Five strictly correlated electrons in a dome-shaped cloud

In continuous three-dimensional space, five electrons have a density ρ ∝ (1 − r²/4)² for r < 2. Pairs at distance d repel with w = 1/d. V is the least mean repulsion of any plan, a joint distribution of the 5 positions with density ρ.

Bounds on V and on integrals are rounded outwards (lower ones down, upper ones up), and percentages come from the printed numbers unless stated otherwise. The tangent's constant term is rounded down.

For a closed-form bound, project each position stereographically to a unit vector X in four dimensions, with r = 1.1 on the equator. Then 1/d = cc′/|X − X′| for c² = 2.2/(1.21 + r²). By its tangent in |X − X′|² near 1.6², 1/|X − X′| is at least 0.6933 + 0.2441 X·X′. The pair sums are squares of Σc and ΣcX less self-terms, and a mean square is at least the squared mean. With ∫ρc ≥ 4.829, ∫ρc² ≤ 4.784 and |∫ρcX| ≥ 0.51, this gives V ≥ ½[0.6933(4.829² − 4.784) + 0.2441(0.51² − 4.784)] ≥ 5.87.

Upper bounds. The mean number N(r) within r is 1, 2, … at r = 0.759, 1.00, 1.21, 1.43. Cut ρ into 2000 thin shells of equal weight, deal them into 400 equally likely configurations, optimize each one's angles and rotate it at random. Placing electrons at N(r) = t, 1 + t, 2 + t, … for 0 < t < 1 gives V ≤ 5.9717, the zigzag t, 2 − t, 2 + t, 4 − t, 4 + t gives 5.9363, and annealing the deal gives 5.9278 (4 s).

Lower bounds. Suppose w ≥ g = u(r) + u(r′) + Σ_{l≤L} K_l(r, r′) P_l(cos θ) at all radii and mutual angles θ, where each kernel K_l is positive semidefinite. Summed over all pairs and self-pairs, its term is a sum of squared multipole moments, which average at least those of ρ (zero for l > 0). So V ≥ 4∫ρu + ½∬ρρK₀ − ½Σ∫ρK_l(r, r). A semidefinite program finds g in 16 radial splines, and interval arithmetic checks it everywhere, lowering it slightly where needed. Gaps to the best plan are relative to its repulsion:
L | unknowns | V ≥ | gap | time | g at r = r′ = 1.1
0 | 136 | 4.7833 | 19% | 3 s | 0.455
1 | 272 | 5.8763 | 0.87% | 3 s | 0.632 + 0.229 cos θ
2 | 408 | 5.9228 | 0.084% | 4 s | 0.675 + 0.289 cos θ + 0.069 P₂
3 | 544 | no gain | 0.084% | 4 s | 0.675 + 0.290 cos θ + 0.069 P₂
4 | 680 | no gain | 0.084% | 7 s | 0.675 + 0.290 cos θ + 0.069 P₂
Terms of g under 0.0005 in size are left out.

So 5.9228 ≤ V ≤ 5.9278. What follows is uncertified. In the best plan, multipole fluctuations account for 21% of the unrounded gap (l = 2). The rest is any other l, w − g on the plan's pairs, and discretization.

The bound's derivative approximates the Kantorovich potential v = δV/δρ; a trap −v would balance the repulsion. The last three columns are averages over the best plan, for an electron at r and for the count within r:
r | N(r) | ρ | v − v(1.7) | r² × outward force | distance to nearest neighbour | count's variance
0.43 | 0.21 | 0.59 | 1.40 | 0.17 | 1.3 | 0.16
0.63 | 0.61 | 0.53 | 1.19 | 0.44 | 1.4 | 0.24
0.78 | 1.07 | 0.47 | 1.01 | 0.72 | 1.4 | 0.17
0.9 | 1.54 | 0.42 | 0.870 | 0.96 | 1.4 | 0.30
1 | 1.99 | 0.37 | 0.750 | 1.17 | 1.4 | 0.43
1.1 | 2.46 | 0.32 | 0.632 | 1.39 | 1.4 | 0.47
1.2 | 2.95 | 0.27 | 0.515 | 1.67 | 1.4 | 0.21
1.3 | 3.42 | 0.22 | 0.402 | 1.92 | 1.5 | 0.24
1.4 | 3.86 | 0.17 | 0.293 | 2.12 | 1.5 | 0.12
1.5 | 4.25 | 0.12 | 0.190 | 2.30 | 1.6 | 0.19
1.7 | 4.79 | 0.050 | 0 | 2.62 | 1.6 | 0.16

How closely the rounded series for g follow w at r = r′ = 1.1:
θ | w | L = 1 | L = 2 | L = 4
15° | 3.482 | 0.853 | 1.016 | 1.017
30° | 1.756 | 0.830 | 0.968 | 0.969
45° | 1.188 | 0.794 | 0.897 | 0.897
60° | 0.909 | 0.747 | 0.811 | 0.811
75° | 0.747 | 0.691 | 0.722 | 0.722
90° | 0.643 | 0.632 | 0.641 | 0.641
105° | 0.573 | 0.573 | 0.573 | 0.572
120° | 0.525 | 0.518 | 0.522 | 0.521
150° | 0.471 | 0.434 | 0.468 | 0.467
180° | 0.455 | 0.403 | 0.455 | 0.454

Each program's dual is a relaxed pair distribution. In any plan 5 + 2⟨Σ_{i<j} P_l(cos θ)⟩ is a mean square, but these distributions need to keep it nonnegative only for l ≤ L:
l | L = 1 | L = 2 | L = 4 | plan
1 | 0.1 | 0.1 | 0.1 | 0.1
2 | −2.9 | 0.3 | 0.3 | 0.5
3 | 11 | 5 | 5 | 7
4 | 8 | 12 | 11 | 8
5 | −0.8 | −0.5 | −0.2 | 3
6 | 5 | 6 | 6 | 4

Some of the plan's configurations, as radii and angles from the outermost, with their repulsion before rounding:
1.8 at 0°, 1.2 at 134°, 1.1 at 106°, 1.1 at 105°, 0.34 at 39°: repulsion 5.76
1.5 at 0°, 1.4 at 158°, 1.0 at 97°, 1.0 at 95°, 0.49 at 75°: repulsion 5.91
1.6 at 0°, 1.3 at 162°, 1.1 at 98°, 0.89 at 89°, 0.59 at 77°: repulsion 5.94
1.6 at 0°, 1.2 at 127°, 1.2 at 123°, 0.69 at 81°, 0.66 at 80°: repulsion 5.96
1.5 at 0°, 1.4 at 163°, 1.1 at 98°, 0.73 at 86°, 0.73 at 86°: repulsion 5.97